Temple's bound or Lehmann's? 4 electrons in 5 orbitals of trimethylaluminium with its C1–Al, Al–C3 and Al–C4 bonds stretched to 4.65 Å

Trimethylaluminium (C₃H₉Al, SMILES C[Al](C)C, with its heavy atoms numbered from the left), with its C1–Al, Al–C3 and Al–C4 bonds stretched from 1.99 to 4.65 Å. We keep 4 electrons in 5 atom-centred combinations of RHF/6-31G* orbitals, and freeze the other 36. They are 1 = sp(C1), 2 = p(Al), 3 = sp(C3), 4 = sp(C4), 5 = p′(Al).
H = Σ h_pq E_pq + ½ Σ (pq|rs) (E_pq E_rs − δ_qr E_ps), where E_pq = a†_p↑ a_q↑ + a†_p↓ a_q↓. It is defined by these rounded integrals, in millihartree, with h_pq = h_qp and (pq|rs) = (qp|rs) = (rs|pq). Any others are small, and are set to zero.
h11 = −681, h22 = −568, h33 = −751, h44 = −682, h55 = −559, h12 = 14, h13 = 15, h14 = −3, h15 = −13, h23 = −26, h24 = 14, h34 = 15, h45 = 13
(11|11) = 540, (11|22) = 122, (11|33) = 78, (11|44) = 74, (11|55) = 130, (22|22) = 298, (22|33) = 140, (22|44) = 122, (22|55) = 266, (33|33) = 588, (33|44) = 78, (33|55) = 121, (44|44) = 540, (44|55) = 130, (55|55) = 300
(12|12) = 1, (13|13) = 1, (14|14) = 1, (15|15) = 1, (23|23) = 2, (24|24) = 1, (25|25) = 17, (34|34) = 1, (45|45) = 1
(11|12) = 6, (11|13) = 4, (11|14) = 5, (11|15) = −7, (11|24) = 3, (11|25) = −7, (11|34) = 1, (11|35) = −3, (11|45) = −2, (22|12) = 5, (22|13) = −1, (22|15) = −6, (22|23) = −6, (22|24) = 5, (22|34) = −1, (22|45) = 6, (33|12) = −5, (33|13) = 5, (33|14) = 5, (33|15) = −1, (33|23) = −5, (33|24) = −5, (33|34) = 5, (33|45) = 1, (44|12) = 3, (44|13) = 1, (44|14) = 5, (44|15) = 2, (44|24) = 6, (44|25) = 7, (44|34) = 4, (44|35) = 3, (44|45) = 7, (55|12) = 4, (55|13) = −1, (55|14) = −1, (55|15) = −7, (55|23) = −6, (55|24) = 4, (55|34) = −1, (55|45) = 7
(12|15) = −1, (13|23) = −1, (13|34) = 1, (23|34) = −1, (24|45) = 1, (25|35) = −1

The aim is a narrow proved window on the lowest singlet level. The exact low levels and their states were computed first, by diagonalization. No proof relies on them, but they were used to pose the problem, and help to choose where to start, which bounds to try or keep and when to stop. A ket such as |udud0⟩ is the normalized, spin-adapted configuration with those occupations n1, n2, …, where u and d are single electrons that raise and lower the running spin by ½ (Condon–Shortley phases, creators in orbital order). Numbers are shown rounded, so 0.00 need not be exactly zero, and bounds are rounded outwards. Any number whose inputs aren't all shown comes from unrounded values, and a list of the lowest or largest may stop within a tie.

Setting up
E₁ ≤ E₂ ≤ … are the levels of H on the 50 singlet configurations of 4 electrons.
Measure energies from ⟨uudd0|H|uudd0⟩ = −2067.5. The mean field of |uudd0⟩, F_pq = h_pq + Σ_r n_r [(pq|rr) − ½(pr|rq)], has F11 = −138.5, F22 = −37, F33 = −163, F44 = −139.5, F55 = 78.5, F12 = 18, F13 = 19.5, F15 = −21.5, F23 = −31.5, F24 = 18, F34 = 19.5 and F45 = 21.5, with the rest at most 6.5 in size.
The lowest diagonal energies:
  ⟨udud0|H|udud0⟩ = 2(12|12) − (13|13) − (14|14) − (23|23) − (24|24) + 2(34|34) = 2 − 1 − 1 − 2 − 1 + 2 = −1
  |uudd0⟩ at 0, |u0udd⟩ at 5, |u0dud⟩ at 6

A trial state for E₁
Let ψ be the normalized lowest state in a trial space of selected configurations, with the mean μ (an upper bound), the residual r = (H − μ)ψ and the variance σ² = |r|². Select |uudd0⟩. Then μ = 0.0 and σ² = 5870. Adding a configuration f, with residual r and Δ = H_ff − μ, should lower μ by the second-order gain √(Δ²/4 + r²) − Δ/2 ≈ r²/Δ. Each addition cancels its share of σ², but brings new residuals.
Candidates to add:
  |u20d0⟩ (sp(C3) → p(Al)): r = −39.2, Δ = 427.5, gain 3.6, share 26%
  |udud0⟩: r = −0.87, Δ = −1, gain 1.5, share 0.01%
  |u02d0⟩ (p(Al) → sp(C3)): r = −38, Δ = 175.5, gain 7.9, share 25%
  |u0d20⟩ (p(Al) → sp(C4)): r = −22, Δ = 192.5, gain 2.5, share 8%
  |0u2d0⟩ (sp(C1) → sp(C3)): r = −24, Δ = 459.5, gain 1.3, share 10%
Add |u20d0⟩, |u02d0⟩ and |u0d20⟩, the best three of these for μ. Then μ = −14.57 and σ² = 2420. Choosing by share gives μ = −12.2, σ² = 2550. If the first level is E and the second is at least β > μ, then ⟨(H − E)(H − β)⟩ ≥ 0 gives Temple's bound E ≥ μ − σ²/(β − μ), whose last term is the loss.

How many states to follow
The eigenvalues θ₁ ≤ θ₂ ≤ … of H in a trial space of selected configurations (Ritz values) bound the levels from above. Their unit vectors φ_k, with the largest coefficient positive, have residuals r_k = (H − θ_k)φ_k outside that space. Select |udud0⟩, |uudd0⟩, |u0udd⟩, |u0dud⟩, |u02d0⟩, |u20d0⟩, |u0d20⟩ and |20ud0⟩. Their matrix's lower triangle:
  |udud0⟩: −1
  |uudd0⟩: −0.87, 0
  |u0udd⟩: −1.7, 0, 5
  |u0dud⟩: 0, −1.7, −0.87, 6
  |u02d0⟩: 21.9, −38, 0, 0, 175.5
  |u20d0⟩: 22.6, −39, 0, 0, 2, 427.5
  |u0d20⟩: −14.1, −22, 0, 26.9, −25, 0, 192.5
  |20ud0⟩: 26.2, 1.2, −23.3, 13.4, −25, 0, −10, 193.5
The lowest Ritz values are −17.5, −6.8, 0.8, 2.9, 158.5 and 209.9, and |r₁|² = 2320. As no β can pass θ₂, Temple's bound for φ₁ must lose at least 2320/11 = 210. Lehmann's bound is Temple's for m states at once. If level m + 1 is at least β > θ_m, then levels 1 to m are at least the eigenvalues, in order, of the matrix L_kl = θ_k δ_kl − r_k·r_l/√((β − θ_k)(β − θ_l)).
Up to E₅, the exact levels have a gap of over 25 only above E₄. So follow four states.

A lower bound on E₅
Gershgorin's theorem, with positive weights w, comes from a square (w_g c_f ± w_f c_g)² in the amplitudes of each two coupled configurations. Outside a chosen model space, it puts H above the diagonal matrix G_f = H_ff − R_f/w_f, with R_f = Σ |H_fg| w_g over the others outside. If the model space has m configurations, then by min-max level m + 1 is at least the lowest row G_f.
Take |uudd0⟩, |udud0⟩, |u0dud⟩ and |u0udd⟩ as the model space. Equal weights give:
  |u02d0⟩: 175.5 − (25 to |20ud0⟩ + 25 to |u0d20⟩ + 15.6 to |20200⟩ + 63 to 9 others) = 47
  |u0d20⟩: 192.5 − (31 to |00220⟩ + 29.7 to |20020⟩ + 26 to |ud020⟩ + 66 to 9 others) = 39.8
  |20ud0⟩: 193.5 − (31 to |20200⟩ + 29.7 to |20020⟩ + 26 to |2u0d0⟩ + 66 to 9 others) = 41
The other 43 rows are at least 81. So E₅ ≥ 39. No weights can lift every row above a configuration's second-order energy, the lowest root of t = H_ff − Σ H_fg²/(H_gg − t), since each neighbour g needs w_g ≥ |H_fg| w_f/(H_gg − t). The lowest root, for |u02d0⟩, is t = 175.5 − 25²/(192.5 − t) − 25²/(193.5 − t) − 13²/(440.5 − t) − … = 146. The true limit for weights is 135 (computed), the lowest level outside the model space if every coupling is made negative. To reach a target t, start at w = 1 and keep raising each weight to the first whole number above R_f/(H_ff − t).
Take the target t = 130, which bisection finds to be the highest multiple of 10 that weights of up to 40 reach. Five rows fall short, the worst needing 129/45.5 = 2.8 for |u02d0⟩, 153/62.5 = 2.4 for |u0d20⟩ and 153/63.5 = 2.4 for |20ud0⟩. The weights settle at 18 for |u02d0⟩; 13 for |u0d20⟩ and |20ud0⟩; 2 for 18 more; 1 elsewhere. For example:
  |u02d0⟩: 175.5 − (25·13 to |20ud0⟩ + 25·13 to |u0d20⟩ + 155 to 10 others)/18 = 131
  |20ud0⟩: 193.5 − (25·18 to |u02d0⟩ + 10·13 to |u0d20⟩ + 229 to 10 others)/13 = 131
So E₅ ≥ 130.

Trial states for E₁
Select |udud0⟩, |uudd0⟩, |u0udd⟩, |u0dud⟩, |u02d0⟩, |u20d0⟩, |u0d20⟩ and |20ud0⟩, and follow four states. Then θ = (−17.5, −6.8, 0.8, 2.9) and |r|² = (2320, 3570, 4540, 2730). Here φ₁ = 0.82|uudd0⟩ − 0.47|udud0⟩ + 0.24|u02d0⟩ − 0.11|u0dud⟩ + …; φ₂ = 0.85|udud0⟩ + 0.49|uudd0⟩ + 0.12|u0d20⟩ − 0.12|20ud0⟩ + …; φ₃ = 0.85|u0dud⟩ − 0.49|u0udd⟩ + 0.13|uudd0⟩ − 0.11|u0d20⟩ + …; φ₄ = 0.86|u0udd⟩ + 0.49|u0dud⟩ + 0.12|udud0⟩ + 0.07|uudd0⟩ + …. With β = 130, L11 = −17.5 − 2320/147.5 = −33.2, L22 = −6.8 − 3570/137 = −32.9, L33 = 0.8 − 4540/129.2 = −34.3, L44 = 2.9 − 2730/127 = −18.6, L13 = 1090/√(147.5·129.2) = 7.9, L24 = 289/√(137·127) = 2.2 and L34 = 5.81/√(129.2·127) = 0.045. The other entries are no larger than the last three. Its eigenvalues give E₁ ≥ −41.7, E₂ ≥ −33.3, E₃ ≥ −25.9 and E₄ ≥ −18.3. From here, aim for a window of at most 0.5 on E₁.
Large residuals:
  |2u0d0⟩: H_ff = 508.5, r₁ = −18, r₂ = −0.85·13 − 0.49·23 + 0.12·26 + 0.00014·28 + … = −20, r₃ = 0.38, r₄ = −4.6
  |200ud⟩: H_ff = 541.5, r₁ = −3.3, r₂ = −1.4, r₃ = 0.85·27 + 0.11·3 = 23, r₄ = 13
  |ud200⟩: H_ff = 460.5, r₁ = −11, r₂ = 0.85·28 − 0.00023·8 − 0.00014 = 24, r₃ = −2.1, r₄ = 3.4
  |uu0dd⟩: H_ff = 429.5, r₁ = −1.9, r₂ = 3.6, r₃ = 15, r₄ = −0.86·32.5 − 0.49·0.87 − 0.000016·1.2 = −28
  |ud0ud⟩: H_ff = 413.5, r₁ = 3.3, r₂ = 2.1, r₃ = −0.85·31.5 + 0.49·0.87 − 0.016·2.1 = −26, r₄ = −16
  |u020d⟩: H_ff = 441.5, r₁ = 6.3, r₂ = −1.8, r₃ = −0.85·14 − 0.49·24 + 0.0059·13 = −24, r₄ = 14
  |u0d02⟩: H_ff = 397.5, r₁ = −2.9, r₂ = −1.6, r₃ = 0.85·27 − 0.11 = 23, r₄ = 13
  |u002d⟩: H_ff = 540.5, r₁ = 3.3, r₂ = −1.3, r₃ = −0.85·13 − 0.49·23 − 0.11·3 = −23, r₄ = 13
  |0udud⟩: H_ff = 358, r₁ = −0.82·16 − 0.47·9 − 0.11·15 + 0.10·0.71 = −19, r₂ = −1.0, r₃ = 9.8, r₄ = 7.4
  |002ud⟩: H_ff = 440.5, r₁ = −6.3, r₂ = −1.8, r₃ = 0.85·28 − 0.0059·13 = 24, r₄ = 14
  |00ud2⟩: H_ff = 396.5, r₁ = −2.9, r₂ = 1.6, r₃ = 0.845·13.4 + 0.485·23.3 − 0.11 = 22.5, r₄ = −13
This step's goal is to bring the window on E₁ below 0.46. Steps of up to six configurations were tried, but the best of each size falls short of that. The step taken has one more, so as not to split a near-tie in the estimates. Add all but |uu0dd⟩, |ud0ud⟩, |u0d02⟩ and |u002d⟩, chosen by dropping the least useful for the window on E₁ one at a time. Then θ = (−19.8, −8.8, −4.3, 1.0) and |r|² = (1700, 2670, 2350, 2020). With β = 130, L11 = −19.79 − 1705/149.8 = −31.17, L22 = −8.84 − 2670/139 = −28.05, L33 = −4.3 − 2350/134.3 = −21.8, L44 = 1.0 − 2020/129 = −14.7, L13 = 746/√(149.8·134.3) = 5.26, L14 = −117/√(149.8·129) = −0.84 and L24 = 363/√(139·129) = 2.7. The other entries are no larger than the last three. Its eigenvalues give E₁ ≥ −33.6, E₂ ≥ −28.6, E₃ ≥ −19.5 and E₄ ≥ −14.2. Choosing by |r₃| gives θ = (−18.0, −8.1, −6.9, 0.0), |r|² = (2450, 822, 3510, 1610), E₁ ≥ −35.2.
The largest |r| are 29 on |uu0dd⟩, 28 on |ud0ud⟩ and 24 on |0u2d0⟩. Totals above each cut:
  above 20: seven configurations, gain 1.1, 3.5, 4.5, 3.4, share 28%, 56%, 84%, 74%
  above 10: 13 configurations, gain 3.3, 6.2, 5.1, 4.6, share 86%, 99%, 94%, 94%
  above 5: 19 configurations, gain 3.6, 6.3, 5.3, 4.8, share 99%, 99.9%, 98%, 99.8%
  above 1: 27 configurations, gain 3.6, 6.3, 5.3, 4.8, share 99.9%, 99.96%, 99.92%, 99.97%
Here the gains are second-order estimates, and the shares are parts of |r|², for each state in turn. This step's goal is to bring the window on E₁ below 0.46. Of the cuts on |r| that were tried (20, 10 and 5), take the highest that meets the goal. Add all above 5, and then any whose new residuals are above it, which takes the trial space from 15 to 38 configurations. Then θ = (−24.040, −15.433, −9.723, −3.701) and |r|² = (53.2, 38.1, 66.0, 21.7). With β = 130, L11 = −24.0402 − 53.2/154 = −24.3857, L22 = −15.4328 − 38.06/145.43 = −15.6945, L33 = −9.723 − 66.0/139.7 = −10.195, L44 = −3.7008 − 21.7/134 = −3.863, L13 = 31.1/√(154·139.7) = 0.21, L24 = 3.47/√(145.43·134) = 0.025 and L34 = 0.0985/√(139.7·134) = 0.00072. The other entries are no larger than the last three. Its eigenvalues give E₁ ≥ −24.389, E₂ ≥ −15.695, E₃ ≥ −10.20 and E₄ ≥ −3.863.

Result
Here φ₁ = 0.76|uudd0⟩ − 0.44|udud0⟩ − 0.31|u0dud⟩ + 0.23|u02d0⟩ + …; φ₂ = 0.83|udud0⟩ + 0.48|uudd0⟩ − 0.16|u0udd⟩ + 0.11|u0d20⟩ + …; φ₃ = 0.78|u0dud⟩ − 0.45|u0udd⟩ + 0.33|uudd0⟩ − 0.19|udud0⟩ + …; φ₄ = 0.84|u0udd⟩ + 0.49|u0dud⟩ + 0.17|udud0⟩ + 0.10|uudd0⟩ + ….
So E₁ lies in [−24.389, −24.04], a window of 0.349. Also E₂ lies in [−15.695, −15.432], E₃ lies in [−10.2, −9.723] and E₄ lies in [−3.863, −3.7]. Diagonalization gives E₁ = −24.104, E₂ = −15.477, E₃ = −9.81, E₄ = −3.726 and E₅ = 152 (computed). Even with the exact E₂ as β, Temple's bound for φ₁ would lose 53.2/8.6 = 6.2.